Second-order bounds on the quadrupole moment Θ_xx of HOAu

HOAu lies in the yz plane, with z pointing from O to Au and H on the +y side. It has O–H = 0.97 Å, O–Au = 1.97 Å and ∠HOAu = 104°. Ĥ is the Coulomb Hamiltonian of 6 electrons (22 more are frozen) in 9 orbitals: 9a′² 4a″² 10a′² of Hartree–Fock (RHF) in def2-TZVP (whose core potential replaces a further 60 electrons, not counted in the labels), and the span of their 6 most occupied MP2 natural virtuals. Its rounded integrals define a finite-basis problem, not the continuum one. Energies are in Eh, with totals counted from E(RHF) = −210.222 Eh. The Fock levels are 9a′ −0.465, 4a″ −0.409, 10a′ −0.378, 11a′ 0.308, 12a′ 0.641, 5a″ 0.688, 13a′ 1.230, 6a″ 1.297 and 14a′ 1.303. Percentages are uncertified weights of vectors in excitations i → a of the RHF determinant (only the largest are listed).

ψ is the lowest of 1292 ¹A′ states (in Cs), and A is the quadrupole moment Θ_xx, ½Σq(3x² − r²) over all charges q, about the centre of nuclear charge (in ea₀²). Operators are projected on these states. Enclose ⟨A⟩ in ψ with a width quadratic in the error of the trial states φ: the normalized Møller–Plesset wavefunctions through a given order. A sharp floor under the second level may be used. Bounds are rounded outwards. Widths are taken from the printed bounds; other table entries, intermediate steps and diagnostics use unrounded values.

As exceptions, shares of the width and ratios quoted in the text come from the printed numbers. The bound s on the sine of φ's angle to ψ is rounded up.

The one-electron matrix of A has the rounded eigenvalues −2.16, −0.36, 0.65, 1.24, 2.69, 3.18, 3.94, 4.41, 6.06, and the nuclei and frozen electrons add −15.04. Filling the unrounded ones from either end with 3 pairs gives A₋ = −18.8 ≤ A ≤ A₊ = 13.8. The second ¹A′ level (85% 10a′ → 11a′), rounded down, is β = 0.376. A verified Cholesky factorization of Ĥ − β plus a rank-one term proves that only ψ lies below it (this step needs the whole matrix, and is not timed below). Let E and a be the means in φ, r = (Ĥ − E)φ, σ = ‖r‖ and f = (A − a)φ. By Temple and Eckart, the sine of φ's angle to ψ is at most s = σ/√(σ² + (β − E)²).

For x ⊥ φ, subtracting [Ĥ, |x⟩⟨φ| − |φ⟩⟨x|] from A leaves ⟨A⟩ unchanged since ψ is an eigenstate (the hypervirial theorem). In φ, the mean becomes a′ = a − 2⟨r, x⟩ and the spread ρ = ‖f − Kx‖, where K is Ĥ − E projected off φ. Splitting ψ along and across φ then puts ⟨A⟩ between a′ ∓ 2sρ + s²(A∓ − a′ ∓ 2σ‖x‖), and solving Kx ≈ f removes the term linear in s.

Order 3 has E = −0.0417 and σ = 0.006232, so s = 0.006232/√(0.006232² + 0.4177²) ≈ 0.0150. It has a = −0.11975, ‖f‖ = 3.646 and ⟨r, f⟩ = 0.00189. On f, K has mean 0.84642 and root mean square 0.93106, so the best multiple is x = (0.84642/0.93106²) f = 0.976 f, with ρ = 3.646×√(1 − (0.84642/0.93106)²) ≈ 1.52. With x minimizing ρ among m vectors f, Kf, …:
m | ms | ρ | ‖x‖ | a′ | 2sρ | lower | upper
0 | – | 3.65 | 0 | −0.11975 | 0.109 | −0.24 | 0.00
1 | 4 | 1.52 | 3.56 | −0.12345 | 0.0453 | −0.173 | −0.075
2 | 13 | 0.765 | 4.87 | −0.12438 | 0.0228 | −0.152 | −0.098
4 | 22 | 0.284 | 5.60 | −0.12368 | 0.00847 | −0.137 | −0.112
8 | 32 | 0.0267 | 5.81 | −0.12316 | 0.000796 | −0.1282 | −0.1192
16 | 49 | 0.000410 | 5.81 | −0.12312 | 1.22×10⁻⁵ | −0.1274 | −0.1199

At m = 16 the bounds are −0.12312 − 1.22×10⁻⁵ − 0.000223×(18.68 + 0.072) and −0.12312 + 1.22×10⁻⁵ + 0.000223×(13.92 + 0.072). The two terms in ρ are then 0.33% of the width, against 91% at m = 0. The last x is 74% 10a′ → 11a′ and 12% 4a″ → 5a″, and its largest contributions to a′ − a are −0.0024 (4a″ → 5a″), 0.0015 (10a′ → 11a′) and −0.00078 (4a″ 10a′² → 11a′² 5a″).

Diagonalization gives −0.123170, from which these errors are counted. Each row uses the first m within 15% of its best width, and the last column divides its width by 0.0220, the distance from RHF's −0.1012 to the uncertified true −0.1232 (A₋ or A₊ marks a bound no better than that):
φ | dimension | σ | s | error of a | of the last a′ | width at m = 0 | m used | lower | upper | relative width
RHF | 1 | 0.291 | 0.612 | 0.022 | 0.021 | 22 | 2 | −10 | 8 | 820
order 1 | 102 | 0.0635 | 0.152 | 0.017 | 0.0020 | 3.1 | 8 | −0.58 | 0.23 | 37
order 2 | 879 | 0.0180 | 0.0432 | 0.013 | 0.00024 | 0.71 | 8 | −0.162 | −0.093 | 3.1
order 3 | 1292 | 0.00623 | 0.0150 | 0.0034 | 4.6×10⁻⁵ | 0.24 | 16 | −0.1274 | −0.1199 | 0.34
order 4 | 1292 | 0.00239 | 0.00573 | 0.00089 | 8.6×10⁻⁶ | 0.085 | 16 | −0.1238 | −0.1226 | 0.055
order 6 | 1292 | 0.000404 | 0.000967 | 2.4×10⁻⁵ | 2.9×10⁻⁷ | 0.015 | 16 | −0.123188 | −0.123156 | 0.0015

From order 1 to order 6, s falls 160-fold, the plain width 210-fold and the corrected one 25000-fold. The RHF value, −0.1011544, is first excluded by order 3, and order 6 proves that correlation in this space lowers ⟨A⟩ by 0.022001 to 0.022034 ea₀². ⟨A⟩ is negative, as order 2 is the first to prove. Of the uncertified shift, −0.0220, changes of occupation (chiefly 9a′ −0.009, 4a″ −0.015, 10a′ −0.024, 11a′ +0.021 and 5a″ +0.011) supply −0.0369. The other 0.0149 is off-diagonal, A_pq times the density matrix, with its largest terms from 4a″–5a″ (2×1.58×(−0.00775) ≈ −0.024), 10a′–11a′ (2×1.78×0.00608 ≈ 0.022) and 5a″–6a″ (2×2.10×0.00439 ≈ 0.018).

Changing O–Au from 1.97 Å, with new orbitals, order 6 gives:
O–Au | RHF | range | s | m | ρ | a′ | lower | upper
1.70 Å | −1.321 | [−15.9, 9.2] | 0.00090 | 16 | 0.00026 | −1.340657 | −1.340669 | −1.340647
2.30 Å | 1.476 | [−18.4, 28.9] | 0.0031 | 16 | 0.0032 | 1.13677 | 1.13656 | 1.13706
2.70 Å | 3.363 | [−22.8, 32.7] | 0.028 | 16 | 0.035 | 1.419 | 1.398 | 1.446
3.20 Å | 5.778 | [−28.6, 25] | 0.23 | 16 | 0.057 | 0.5 | −1.1 | 1.9

So ⟨A⟩ rises at each step up to 2.70 Å, and it has opposite signs at 1.97 Å and 2.30 Å.